Exactly solvable pieces for the spin-5/2 Heisenberg model on a six-coordinated hexagonal net, J = (1, 1/2)

Spins 5/2 sit on an infinite six-coordinated hexagonal net. Its 3D cell has six sites (A1 to A6), and A4(−1,−1,0) is A4 shifted by (−1,−1,0) cells. Each cell's 18 bonds form two symmetry classes:
class 1, J₁ = 1: A1–A4(−1,−1,0), A1–A5, A2–A5(1,0,0), A2–A6, A3–A4, A3–A6(0,1,1) (making chains)
class 2, J₂ = 1/2: A1–A2, A1–A2(−1,−1,0), A1–A3, A1–A3(0,−1,0), A2–A3(0,0,−1), A2–A3(1,0,−1), A4–A5, A4–A5(1,0,0), A4–A6(0,0,1), A4–A6(1,1,1), A5–A6, A5–A6(0,1,0) (making separate nets)
H = Σ J Sᵢ·Sⱼ counts each bond once, with ħ = 1. Bound the ground-state energy per site, e.

Decimal bounds are rounded outwards (lower ones down, upper ones up). Gaps and percentages come from the printed numbers.

Let cₖ be the mean of ⟨S·S⟩ over class k. The classes have 1 and 2 bonds per site, so e = c₁ + c₂. An operator inequality on a small piece, averaged over its symmetry copies, constrains c₁ and c₂ in any state. Minimizing e under such constraints gives a lower bound. A piece's sites are numbered as listed, and a sum of spins shares its letter with its quantum number.

Single bonds allow −35/4 ≤ c₁, c₂ ≤ 25/4, so e ≥ −35/2, with the optimum c = (−35/4, −35/4).

Stars.
(a) On the four-arm star {A1, A2, A3, A5, A4(−1,−1,0)}, K = S₂+S₃+S₄+S₅ and T = S₁+K give S₁·K = (1/2)T(T+1) − (1/2)K(K+1) − 35/8, with minimum −55/2 at (K, T) = (10, 15/2) (next −25 at (9, 13/2), then −45/2 at (8, 11/2)). Its bonds 1–4, 1–5 (class 1) and 1–2, 1–3 (class 2) give 2c₁ + 2c₂ ≥ −55/2, which the last optimum's −35 violates.
By (a), e = (1/2)(2c₁ + 2c₂) ≥ −55/4, now at c = (−15/2, −25/4).

Complete multipartite pieces.
(b) On the square {A1, A4, A3, A5} (opposite corners first), K = S₁+S₂, L = S₃+S₄ and T = K+L give K·L = (1/2)T(T+1) − (1/2)L(L+1) − (1/2)K(K+1), with minimum −30 at (K, L, T) = (5, 5, 0) (next −29 at (5, 5, 1)). Its bonds 1–4, 2–3 (class 1) and 1–3, 2–4 (class 2) give 2c₁ + 2c₂ ≥ −30, which the last optimum's −55/2 satisfies.
They gain nothing, as c = (−15/2, −25/4) still satisfies the one inequality kept for these pieces.

Trial states give upper bounds.
Point the spins in a plane, with A1 at 0°, A2 at 120°, A3 at 240°, A4 at 60°, A5 at 180°, A6 at 300°, and turn them by 120°, 120° and 0° per cell along the three axes. Then c₁ = (25/4)cos 180° and c₂ = (25/4)cos 120°, so e ≤ −75/8 = −9.375.
Put A3, A5 and A6 down and A1, A2 and A4 up, reversing with each step along the second axis. Then 6 of 6 and 8 of 12 bonds are antiparallel, so c = (−25/4, −25/12) and e ≤ −25/3 < −8.3333.
On each antiparallel bond, with i up and j down, now apply exp(−2iθ SˣᵢSʸⱼ), and write s = sin θ, u = cos θ. These gates commute, and a partner of spin S shortens a site's mean spin by u^(2S). Summing 2S over a site's partners gives m = 20 (A1, A6) and 25 (A2, A3, A4, A5). With g = uᵐ⁻¹, a gated bond's ⟨S·S⟩ is multiplied by gᵢgⱼ + s(gᵢ + gⱼ), and any other's by u^(2S) for each partner that its ends don't share:
  c₁ = −(25/6)u⁴³ − (25/12)u⁴⁸ − (25/6)su¹⁹ − (25/3)su²⁴
  c₂ = −(25/12)u⁴³ + (25/12)u⁴⁵ − (25/12)u⁴⁸ − (25/12)su¹⁹ − (25/4)su²⁴
At s = 0.05, c ≈ (−6.51799, −2.37177) and e ≤ −8.8897.

Each row keeps the pieces above it, except in the last column. Gaps run from the exact fractions above to the −75/8 of the coplanar state, relative to its magnitude.
pieces added | inequalities kept for these pieces (the strongest for each left side) | e ≥ | gap | e ≥ from these and single bonds
single bonds | 4 | −17.5000 | 87% | −17.5000
stars | 6 | −13.7500 | 47% | −13.7500
complete multipartite pieces | 1 | −13.7500 | 47% | −15.0000
The last column also rests on:
  for complete multipartite pieces, e = (1/2)(2c₁ + 2c₂) ≥ −15
Of the inequalities kept in all rows together, five aren't printed above, as no bound in the table needs them.

So −13.7500 ≤ e ≤ −9.3750. With e ≤ −75/8, the inequalities above force c₁ ≤ −0.625; c₂ ≤ −0.625.

Varying J₂ alone also uses:
  2c₁ ≥ −15, from equal weights on the two-arm star {A1, A5, A4(−1,−1,0)}
  4c₂ ≥ −55/2, from equal weights on the four-arm star {A1, A2, A3, A3(0,−1,0), A2(−1,−1,0)}
  2c₁ + 4c₂ ≥ −40, from equal weights on the six-arm star {A1, A2, A3, A5, A3(0,−1,0), A2(−1,−1,0), A4(−1,−1,0)}
The bound is then a broken line:
J₂ | optimal c | e ≥
0 to 1 | (−15/2, −25/4) | −15/2 − (25/2)J₂
1 to 2 | (−25/4, −55/8) | −25/4 − (55/4)J₂